Sums of squares for the gap of a 5-state chain with a matrix-product ground state

On an infinite chain with the states |0⟩, |1⟩, |2⟩, |3⟩, |4⟩, Ω has amplitudes ⋯A(s₁)A(s₂)⋯, where
A(0) = [[1,0,0], [0,−1,0], [0,0,0]]
A(1) = [[1,0,0], [0,1,0], [0,0,1]]
A(2) = [[0,0,0], [1,0,0], [0,1,0]]
A(3) = [[0,0,1], [0,0,0], [0,0,0]]
A(4) = [[0,1,0], [0,0,0], [2,0,0]]
In H = Σhᵢ, each h = 3P₁ + P₂ + 2P₃ + 3P₄ + 3P₅ + P₆ acts on 2 adjacent sites. The P's project on the spans of these vectors:
P₁: |30⟩
P₂: |33⟩
P₃: |01⟩ − |10⟩; |00⟩ + |01⟩ − |34⟩; |00⟩ − |24⟩ − |42⟩; |01⟩ + |24⟩ − |42⟩; |00⟩ − |01⟩ − 2|11⟩ + |34⟩ + |43⟩
P₄: |12⟩ − |21⟩; |12⟩ − |20⟩ − |44⟩; 2|02⟩ + |12⟩ + |20⟩
P₅: |03⟩ − |13⟩; |03⟩ − |31⟩
P₆: |04⟩ − |32⟩; |14⟩ − |41⟩; |04⟩ − |14⟩ + |32⟩ + |40⟩; |04⟩ − |14⟩ + 2|22⟩
Bound the bulk gap Δ.

All bounds are rounded outwards (lower ones down, upper ones up). The percentage width comes from the printed bounds.

The entries of A(s₁)A(s₂) give the 2-site states that occur in Ω:
(1,1): |00⟩ + |01⟩ + |10⟩ + |11⟩ + 2|34⟩ + |42⟩
(1,2): |04⟩ + |14⟩ + |32⟩ − |40⟩ + |41⟩
(1,3): |03⟩ + |13⟩ + |31⟩
(2,1): −|02⟩ + |12⟩ + |20⟩ + |21⟩
(2,2): |00⟩ − |01⟩ − |10⟩ + |11⟩ + |24⟩
(2,3): |23⟩
(3,1): 2|14⟩ + |22⟩ + 2|40⟩ + 2|41⟩
(3,2): |12⟩ − |20⟩ + |21⟩ + 2|44⟩
(3,3): |11⟩ + 2|43⟩
They span 9 of 25 dimensions. Products of length 2 span all 3×3 matrices and 3 sites have exactly 9 zero-energy states. So on any longer stretch those differ only by their end indices, and Ω is the infinite chain's only one.

The transfer map E(X) = ΣA(s)XA(s)ᵀ is [[2,1,1], [1,2,0], [4,1,1]] on X₁₁,X₂₂,X₃₃ and [[0,0,0], [1,1,0], [2,0,1]] on X₁₂,X₂₃,X₃₁ (likewise transposed). From x²(x − 1)⁴(x − 4)(x² − x − 1) = 0 its top eigenvalue is λ = 4, with left eigenvector L = diag(3, 2, 1) and right R = diag(2, 1, 3). The next in modulus is 1.618, so the correlation length is 1.10.

One site has density matrix [[8,4,0,0,0], [4,11,0,0,0], [0,0,5,0,0], [0,0,0,9,0], [0,0,0,0,11]]/44. A single mode Σₓe^(ikx)(Oₓ − ⟨O⟩)Ω is orthogonal to Ω, so Δ is at most its energy f/S, where f and S are the Fourier sums over all x of ⟨O₀†HOₓ⟩ and of the connected Cₓ = ⟨O₀†Oₓ⟩. The 9 best distinct bounds from the |s⟩⟨t|, with k the best multiple of π/2 or π/3 for each O:
O | ⟨O⟩ | C₀, C₁, C₂ | f | k | S | Δ ≤
|1⟩⟨3| | 0 | 9/44, 9/176, 9/704 | 0.429 + (315/2321) cos k | 0 | 15/44 | 1.66
|2⟩⟨2| | 5/44 | 195/1936, −3/1936, 5/3872 | 0.279 − 0.118 cos k | 0 | 0.101 | 1.60
|3⟩⟨0| | 0 | 2/11, 0, 0 | 0.470 − (663/4642) cos k | 0 | 2/11 | 1.80
|3⟩⟨1| | 0 | 1/4, 9/176, 9/704 | 0.643 − (413/9284) cos k | 0 | 17/44 | 1.55
|4⟩⟨0| | 0 | 2/11, −3/176, 0 | 0.290 − 0.0651 cos k | 0 | 13/88 | 1.53
|4⟩⟨1| | 0 | 1/4, 1/16, 3/176 | 0.431 + 0.134 cos k | 0 | 37/88 | 1.35
|4⟩⟨2| | 0 | 5/44, 0, 0 | 0.186 − 0.0334 cos k | 0 | 5/44 | 1.35
|4⟩⟨3| | 0 | 9/44, 0, 0 | 0.420 − (153/2684) cos k | 0 | 9/44 | 1.78
|4⟩⟨4| | 1/4 | 3/16, −7/176, −1/704 | 0.399 − 0.0788 cos k | π | 899/3344 | 1.78
Optimizing a plane wave of one tensor B that replaces the A's on 1, 2, 3 sites (36, 180, 900 parameters, 9 s) gives Δ ≤ 0.462, 0.414, 0.411 at k = 0.

Lower bounds. Let εₘ be the least nonzero level of m consecutive terms with open ends. Terms more than 1 apart commute, so their products are ≥ 0, and ‖h‖ ≤ 3. Squaring the block and adding its translates, as Knabe did, then gives Δ ≥ (mεₘ − 3)/(m − 1), which no length below makes positive. More flexibly, a semidefinite program makes Σᵢⱼhᵢhⱼ/(m − |i − j|) − γΣhᵢ/m + Y⊗1 − 1⊗Y ≥ 0 on the block, where Y acts on the excited states of m − 1 terms, within each class of strings that they connect. Over all translates Y cancels and only distant products are missing, so H² ≥ γH and Δ ≥ γ.
m | largest matrix | εₘ ≥ | unknowns in Y | γ | seconds
2 | 42 | 0.3886 | 36 | fails (≈ −0.49) | 0.08
3 | 209 | 0.3620 | 1993 | 0.358 | 6

What mattered at m = 3. Each version of that inequality is limited by a worst block state (uncertified), whose products at distance 0, 1, … add up to about the best γ, in units of its energy. With Y = 0 it has 37, 53, 10% of its energy on successive terms, whereas Y forces equal shares.
version | % of its energy in the leading parts of h | products by distance | γ
Y = 0 | P₄: 35, P₃: 29, P₅: 19, P₆: 17, the rest: <1 | 2.361, −2.982, 0.125 | none
no products beyond distance 1 | P₃: 35, P₄: 34, P₆: 23, P₅: 7, the rest: 1 | 2.190, −2.306 | none
full | P₃: 35, P₆: 29, P₄: 25, P₅: 8, the rest: 3 | 2.075, −1.871, 0.155 | 0.358
The best trial state puts 4, <1, 34, 26, 11, 25% of its energy in P₁, P₂, P₃, P₄, P₅, P₆.

So 0.358 ≤ Δ ≤ 0.411, a width of 13% of the upper bound. A ring of 6 sites has gap 0.403 (uncertified).